Zero-point energy of ¹²⁰Sn¹⁹F from local energies

The ²Π state of ¹²⁰Sn¹⁹F, not rotating and with electron spin ignored, is modelled in cm⁻¹ on the whole line by

H = −2.971 d²/dx² + V, V = 29530y² − 200y³ + 3000y⁴, y = 1 − e⁻ˣ < 1.

Here x = 1.7(r − 1.943) for a bond length r in Å, and the reduced mass 16.4 u gives the kinetic coefficient K = 2.971. V was fitted to CCSD(T)/def2-TZVPP energies from 1.75 to 2.31 Å (rms error 2 cm⁻¹ about its unrounded minimum) and made to keep a single well outside that range; the rounded numbers define H.

Enclose the lowest eigenvalue E₀, and test the spectroscopic formulas for ¹²⁰Sn¹⁹F against it. All claims are about this model, not about experiment.

Bounds, including any figure marked "at least", are rounded outwards (lower ones down, upper ones up). Slacks and percentages come from the printed numbers.

Expanding, V = 29530(x² − 1.007x³ + 0.6951x⁴ + …). Perturbation theory then gives levels Y₀₀ + ωₑ(v + ½) − ωₑxₑ(v + ½)², with ωₑ = 2√(2.971·29530) = 592.39727, ωₑxₑ = 2.54870 and Dunham's constant Y₀₀ = 0.11567.

A Morse curve D(y − η)² has levels (2v + 1)√(KD)(1 − η) − K(v + ½)². With D = 29556 and η = 1.7×10⁻⁵, V minus that curve is about −8.542×10⁻⁶ + 1.005y − 26y² − 200y³ + 3000y⁴, which is at least −0.074 (lowest at y = −0.055). So

E₀ ≥ √(2.971·29556)·0.999983 − 2.971/4 − 0.074 ≥ 295.50.

For A = d/dx + W(y), H = K A†A + U with U = V − KW² + K(1 − y)dW/dy, so E₀ ≥ min U. A linear W repeats the Morse comparison. A term wy² in W would cancel the −200y³ at w ≈ −0.337, and keeps U bounded below for |w| < √(3000/2.971) = 31.8. Take

W = −0.5034 + 99.75y − 0.34y²,
U ≈ 295.604 − 0.005051y − 30.63y² + 1.523y³ + 3000y⁴.

U has minima 295.526 at y = −0.072 and 295.526 at y = 0.071, so E₀ ≥ 295.52. That removes 11% of the Morse bound's slack. It is still 0.16 under the best upper bound below, 295.6759426. In an uncertified grid solution the discarded K⟨A†A⟩ accounts for 0.00021 cm⁻¹, and the rest is the mean of U above the bound.

From above, take φ = exp(−99.4x − 99.9e⁻ˣ). Integrating by parts, 199.8⟨yⁿ⁺¹⟩ = (1 − n)⟨yⁿ⟩ + n⟨yⁿ⁻¹⟩, so ⟨y⟩ = 0.005005, ⟨y²⟩ = 0.00500500501, ⟨y³⟩ = 2.505×10⁻⁵ and ⟨y⁴⟩ = 7.48995×10⁻⁵. The kinetic energy is 2.971·99.4/2, and

E₀ ≤ ⟨H⟩ ≈ 147.658700 + 147.797798 − 0.005010 + 0.224698, at most 295.67619.

The local energy Hφ/φ ≈ 296.06 − 120.6y² − 200y³ + 3000y⁴ has variance σ² = 0.31398. Also V ≥ 29600y² − 1, which puts E₁ above 881.9. Temple's inequality, E₀ ≥ ⟨H⟩ − σ²/(E₁ − ⟨H⟩), then lowers ⟨H⟩ by 0.31398/(881.9 − 295.67619) ≈ 0.000536, to E₀ ≥ 295.67565.

Now multiply φ by a polynomial F(y). Any positive ψ gives Barta's bound E₀ ≥ min Hψ/ψ, which is the factorization with W = −ψ′/ψ; a linear program chooses F for it. Temple's bound uses the F of lowest energy (Ritz's). Each slack is the distance below 295.6759426, relative to the anharmonic shift |E₀ − ωₑ/2| = 0.523.

degree ≤ | Barta | slack | Temple | slack | Ritz (upper) | time
0 | 294.09 | 303% | 295.67565 | 0.056% | 295.67619 | 100 ms
2 | 295.48 | 37% | 295.67564 | 0.058% | 295.676039 | 400 ms
4 | 295.53 | 28% | 295.6759386 | 0.00076% | 295.6759435 | 400 ms
6 | 295.6719 | 0.77% | 295.6759425 | 1.9×10⁻⁵% | 295.6759426 | 700 ms
8 | 295.67576 | 0.035% | 295.6759425 | 1.9×10⁻⁵% | 295.6759426 | 1.2 s

Barta's certificate for degree ≤ 4 is F = 1 + 0.0036y + 0.08y² + 0.18y³ + 0.04y⁴. Its local energy dips to 295.537 at y = −0.067 and 295.535 at y = 0.063, while φ has an rms width of 0.071 in y. Sturm's theorem shows that neither F nor (H − 295.53)(Fφ)/φ has a root with y ≤ 1.

Barta's bound passes Temple's for φ alone at degree 8. For ¹²⁰Sn¹⁹F the best enclosure is 295.6759425 ≤ E₀ ≤ 295.6759426 cm⁻¹. Hence ωₑ/2 = 296.199 is too high by at least 0.52, ωₑ/2 − ωₑxₑ/4 = 295.561 is too low by at least 0.11 and ωₑ/2 − ωₑxₑ/4 + Y₀₀ = 295.67713 is too high by at least 0.0011.

Gaps and ratios use the printed bounds unless stated. Intermediate decimals and uncertified values are each rounded from full precision. The final lower bound is the table's at degree 6, and the worked certificates are lower rungs.